Casimir inequalities for the spin-1 Heisenberg chain of edge-sharing pentagons

Each cell n ∈ ℤ has spins aₙ, bₙ and cₙ of length 1 (ħ = 1), and

H = Σₙ [−4 aₙ·bₙ₊₁ + bₙ·cₙ + cₙ·aₙ₊₁ + 6 aₙ·bₙ].

Bound the ground-state energy per cell, e, in exact rationals by adding angular momenta.

Bounds and percentage ranges are rounded outwards (lower ends down, upper ends up). The gap and percentages come from the printed bounds.

Averaged over n, let x = ⟨aₙ·bₙ₊₁⟩, y = ⟨bₙ·cₙ + cₙ·aₙ₊₁⟩/2 and z = ⟨aₙ·bₙ⟩, so that e = −4x + 2y + 6z. A block here is two groups of spins, with one coupling inside each and one between them. The pairs in a group of total length A add up to [A(A + 1) − Σs(s + 1)]/2, and groups of lengths A ≥ B have a scalar product in [−B(A + 1), AB]. A block's lowest level, averaged over its images under the lattice's symmetries, is a linear inequality on the means, and a linear program combines these.

Single bonds give x ≤ 1, y ≥ −2 and z ≥ −2, so e ≥ −4 − 4 − 12 = −20.

Blocks of three spins:
- b₁·(a₁ + c₁) ≥ −1×(2 + 1), so y + z ≥ −3 (the last optimum had −4).
Then e = −4x + 2(y + z) + 4z ≥ −4 − 6 − 8 = −18. An optimal point is x = 1, y = −1, z = −2. Such blocks of four, five or six gain nothing in x, y and z alone.

All two-group blocks of up to six among nine consecutive spins (ordered a₁, b₁, c₁, a₂, …), with 16 unknowns, stay at −18.

From above, take products of blocks in which two groups at full length are coupled to their least total spin. The projection theorem gives the moments, and a bond between blocks has their product. Periods of 1, 2 and 3 cells were searched.
- Single spins, repeated every two cells: point a₁, c₁, b₂ up and b₁, a₂, c₂ down. Then x = 1, y = −1 and z = −1, so e ≤ −12.
- Pairs: nothing lower was found.
- Up to five spins, repeated every two cells: couple a₁ + c₁ (spin 2) with b₁ to total spin 1, pointing up, so that, for example, ⟨a₁·b₁⟩ = −3/2, ⟨aᶻ₁⟩ = 3/4 and ⟨bᶻ₁⟩ = −1/2; likewise a₂ + c₂ with b₂, pointing down. Then x = 3/8, y = (−2×3/2 − 2×9/16)/4 = −33/32 and z = −3/2, so e ≤ −201/16 = −12.5625.

Numerically, locally translation-invariant density matrices on 7 spins certify e ≥ −15.356 (0.5 s for the best cluster tried), and a matrix-product state of bond dimension 32 certifies e ≤ −14.933 (3 s). The gap between the rational bounds −18 and −201/16 is 5.44, about 36% of |e| ≈ 14.933. By the numerical bounds, the rational lower bound's own error is 48 to 57% of that gap.

The matrix-product state has x = 0.760, y = −1.020 and z = −1.642 (uncertified). Its excess over −18 is the sum of each inequality's slack times its multiplier:

inequality | slack | multiplier | product
x ≤ 1 | 0.240 | 4 | 0.960
y + z ≥ −3 | 0.338 | 2 | 0.676
z ≥ −2 | 0.358 | 4 | 1.432

These products, from the rounded means, add up to 3.068.

With coupling J on the z bonds, e = −4x + 2y + Jz. Other blocks then matter too:
- c₁·(b₁ + a₂) ≥ −1×(2 + 1), so y ≥ −3/2.

J | optimal x, y, z | e ≥
0 to 2 | 1, −3/2, −3/2 | −7 − (3/2)J
2 to 16 | 1, −1, −2 | −6 − 2J